Intensity-dependent Rabi model with a Kerr term: can a converged truncation be trusted?

A doublet (σz = ±1, σ₊ = σ₋† = |↑⟩⟨↓|) couples to an untruncated oscillator a. In units of a's quantum,
H = a†a + 2.5σz + 0.001a†²a² + 0.6(a√(a†a) + √(a†a)a†)(σ₊ + σ₋).
Among the states that H connects to |0,↓⟩ (no quanta), the lowest level seems to settle when a few are kept. Is that plateau the sector's ground energy?

Bounds are rounded outwards (lower ones down, upper ones up). Gaps and percentages come from the printed numbers.

a√(a†a)σ₊ annihilates |0,↓⟩, and √(a†a)a†σ₊ and √(a†a)a†σ₋ alternately generate |0,↓⟩, |1,↑⟩, |2,↓⟩, |3,↑⟩, |4,↓⟩, …. In this chain d(n) = ⟨n|H|n⟩ and β(n) = ⟨n−1|H|n⟩², counting sites from 0.
|2j,↓⟩: d(2j) = 2j − 2.5 + 0.001(2j)(2j−1) = 0.004j² + 1.998j − 2.5, β(2j) = 0.36(2j)².
|2j+1,↑⟩: d(2j+1) = (2j+1) + 2.5 + 0.001(2j+1)(2j) = 0.004j² + 2.002j + 3.5, β(2j+1) = 0.36(2j+1)².
Thus d = −2.5, 3.5, −0.498, 5.506, 1.512, 7.52, 3.53, 9.542, … and β = 0, 0.36, 1.44, 3.24, 5.76, 9, 12.96, 17.64, ….

Cut after sites 1, 2, 3, 4, 6 and 8, the chain gives the upper bounds −2.559411, −2.567026, −2.569140, −2.569746, −2.570081 and −2.570158.

Further along, a flat wave of alternating sign has about this energy:
n | (d(n) + d(n+1))/2 | β(n+1) | β(n+2) | mean d minus both √β
2 | 2.504 | 3.24 | 5.76 | −1.70
4 | 4.516 | 9 | 12.96 | −2.08
10 | 10.6 | 43.56 | 51.84 | −3.20
20 | 20.9 | 158.76 | 174.24 | −4.90
40 | 42.1 | 605.16 | 635.04 | −7.70
100 | 110.5 | 3672.36 | 3745.44 | −11.3
200 | 240.5 | 14544.36 | 14689.44 | −1.30
400 | 560.5 | 57888.36 | 58177.44 | 78.7

For any weight q > 0, a link can lower the energy by at most qψ(n)² + (β/q)ψ(n−1)², by a completed square. So H ≥ diag R, with R(n) = d(n) − q(n) − β(n+1)/q(n+1) and q(0) = 0. The weights q(2j) = 0.6(2j) and q(2j+1) = 0.625(2j+1) give
R(2j) = 0.004j² + 1.998j − 2.5 − 0.6(2j) − 0.576(2j+1) = 0.004j² − 0.354j − 3.076,
R(2j+1) = 0.004j² + 2.002j + 3.5 − 0.625(2j+1) − 0.6(2j+2) = 0.004j² − 0.448j + 1.675.
So the lowest energy is E ≥ R(88) = −10.908.

Now keep up to 154 sites exact. Positive Schur pivots on those sites prove each lower bound. With S = d(0) − E ≈ 7.98:
last site kept | lower (pivots) | upper (chain cut there) | gap/S | time
19 | −10.91 (tail) | −2.88 | 1.0 | 5 ms
37 | −10.91 (tail) | −5.21 | 0.71 | 8 ms
62 | −10.91 (tail) | −7.84 | 0.38 | 9 ms
90 | −10.90 (tail) | −9.68 | 0.15 | 10 ms
120 | −10.81 (tail) | −10.42 | 0.049 | 10 ms
153 | −10.481610 | −10.481543 | 8.4e-6 | 20 ms
(tail): set by the least R further out.

So the plateau is misleading: E lies at least 7.91 below −2.570158. The last trial state peaks on site 100, |100,↓⟩, with ⟨a†a⟩ ≈ 99.7 and ⟨σz⟩ ≈ −0.021, where the chain cut after site 8 has ⟨a†a⟩ ≈ 0.0351 and ⟨σz⟩ ≈ −0.972 (uncertified). The first bound is short by 5.3% of S.